Order of two Bloch levels at Γ in a simple cubic lattice with space group Pm3̄n

A particle in the infinite continuum has H = −∇² + V, with

V = 2 C₁
C₁ = cos 3x cos 2y − cos 3x cos 2z + cyclic

Lengths are in units of a/2π and energies of (2πħ/a)²/2m, for a cube of side a. Reciprocal vectors G = (h, j, l) have integer entries, and |G|² = h² + j² + l².

At Bloch vector k = (0, 0, 0), sector A is even under (x, y, z) → (x, −y, z), and odd under (−x, y, z) and (x + π, −z + π, −y + π). Sector B is even under (−x, y, z), and odd under (−z + π, y + π, −x + π) and (x + π, z + π, y + π). Bound their lowest levels, E_A and E_B, and Δ = E_B − E_A. “+ cyclic” adds the two images, under x → y → z → x, of all the terms before it in its sum.

Bounds are rounded outwards (lower ones down, upper ones up), and each term in a sum's upper bound is rounded up. Percentages, and bounds on Δ for this V, come from the printed numbers.

Term by term V ≥ −(2×6) = −12, and subdividing the cell proves V ≥ v = −8.01.

Sector A has symmetrized waves of kinetic energy 1, 2, 3, …, of which six are needed.

function | kinetic energy t | mean square
f₁ = sin x | 1 | 1/2
f₂ = sin 2x cos 2y − sin 2x cos 2z | 8 | 1/2
f₃ = sin x cos 3y − sin x cos 3z | 10 | 1/2
f₄ = sin x cos 3y cos 2z − sin x cos 2y cos 3z | 14 | 1/4
f₅ = sin 3x cos 3y − sin 3x cos 3z | 18 | 1/2
f₆ = sin 4x cos 2y − sin 4x cos 2z | 20 | 1/2

C₁f₁ = −(1/2) f₂ + (1/2) f₃ + f₄ − (1/2) f₅ + (1/2) f₆
Vf₁ = −f₂ + f₃ + 2 f₄ − f₅ + f₆

So f₁ has energy θ = 1, and squared couplings (after normalization) w₂ = 1² = 1, w₃ = 1² = 1, w₄ = 2²/2 = 2, w₅ = 1² = 1 and w₆ = 1² = 1. Orthogonal to f₁, H ≥ t + v ≥ 2 − 8.01 = −6.01. By the Schur complement, any E below −6.01 with Σ w/(t + v − E) ≤ θ − E is a lower bound. At E = −6.02 the sum is 1/6.01 + 1/8.01 + 2/12.01 + 1/16.01 + 1/18.01 ≤ 0.167 + 0.125 + 0.167 + 0.063 + 0.056 = 0.578, and θ − E = 7.02, so E_A ≥ −6.02. Temple's inequality gives nothing from f₁, since −6.01, the bound on the sector's second level, doesn't exceed θ. V averages 0 in f₄, so f₁ + u f₄ has energy (1 + 2 u + 7 u²)/(1 + 0.5 u²), and u = −0.15 gives E_A ≤ 0.85.

Sector B starts at t = 1, 3, 5, …, of which four are needed.

function | t | mean square
g₁ = cos x + cos y + cos z | 1 | 3/2
g₂ = cos 3x cos y − cos 3x cos z + cyclic | 10 | 3/2
g₃ = cos 3x cos 2y cos z − cos 3x cos y cos 2z + cyclic | 14 | 3/4
g₄ = cos 4x cos 2y − cos 4x cos 2z + cyclic | 20 | 3/2

C₁g₁ = (1/2) g₂ + g₃ + (1/2) g₄
Vg₁ = g₂ + 2 g₃ + g₄

Here θ = 1, and w₂ = 1² = 1, w₃ = 2²/2 = 2 and w₄ = 1² = 1. E must stay below 3 − 8.01 = −5.01. At E = −5.02 the sum is 1/7.01 + 2/11.01 + 1/17.01 ≤ 0.143 + 0.182 + 0.059 = 0.384, and θ − E = 6.02, so E_B ≥ −5.02. Temple fails, as −5.01 ≤ θ. V averages 0 in g₃, so g₁ + u g₃ has energy (1 + 2 u + 7 u²)/(1 + 0.5 u²), and u = −0.15 gives E_B ≤ 0.85.

So far −5.87 ≤ Δ ≤ 6.87, which leaves the order open. Now let P project on a sector's n functions of least kinetic energy, listed above or not. Ritz's upper bound ignores the rest. Schur's lower bound keeps the couplings to them, but lowers V to −8.01 among them. Aronszajn's lowers W = V + 8.01 ≥ 0 to WP(PWP)⁻¹PW, and also bounds the second level, which Temple's inequality needs.

sector | n | Ritz (upper) | Schur | Aronszajn | Temple | (upper − best lower)/splitting | time
A | 1 | 1.00 | −6.02 | −6.02 | no bound | 3737% | 3 ms
A | 3 | 1.00 | −3.14 | −3.05 | no bound | 2156% | 3 ms
A | 7 | 0.86 | −0.41 | −0.09 | no bound | 506% | 4 ms
A | 16 | 0.75 | 0.15 | 0.22 | −13.17 | 282% | 5 ms
A | 37 | 0.471 | 0.457 | 0.458 | 0.023 | 6.9% | 9 ms
A | 83 | 0.4622 | 0.4604 | 0.4605 | 0.3667 | 0.91% | 21 ms
A | 185 | 0.4607394 | 0.4607318 | 0.4607319 | 0.4599234 | 0.0040% | 79 ms
A | 306 | 0.46073275 | 0.46073254 | 0.46073254 | 0.46070344 | 0.00011% | 0.2 s
B | 1 | 1.00 | −5.02 | −5.02 | no bound | 3205% | 3 ms
B | 3 | 1.00 | −0.13 | 0.07 | no bound | 495% | 4 ms
B | 7 | 0.89 | 0.35 | 0.41 | −0.99 | 256% | 4 ms
B | 16 | 0.6553 | 0.6464 | 0.6468 | 0.5562 | 4.5% | 4 ms
B | 37 | 0.64899 | 0.64849 | 0.64850 | 0.63911 | 0.26% | 6 ms
B | 82 | 0.6485748 | 0.6485720 | 0.6485721 | 0.6484748 | 0.0014% | 15 ms

Hence 0.18783935 ≤ Δ ≤ 0.18784226, and A is lower. Among all the levels at this k (uncertified), E_B is band 7.

First-order perturbation theory gives Δ = 0, missing the splitting. Second order gives 1 − 1/7 − 1/9 − 2/13 − 1/17 − 1/19 ≈ 0.481 for A, which is provably too high, by about 11% of |Δ|. For B it gives 1 − 1/9 − 2/13 − 1/19 ≈ 0.682, which is provably too high, by about 18% of |Δ|.

With λV in place of V, the two unrounded second-order sums predict Δ ≈ 0.2017 λ².

λ | predicted | certified Δ
−1 | 0.202 | [0.187, 0.188]
0.25 | 0.0126 | [0.0125, 0.0126]
0.5 | 0.0504 | [0.0495, 0.0496]
1 | 0.202 | [0.187, 0.188]
2 | 0.807 | [0.904, 0.905]
4 | 3.23 | [3.34, 3.35]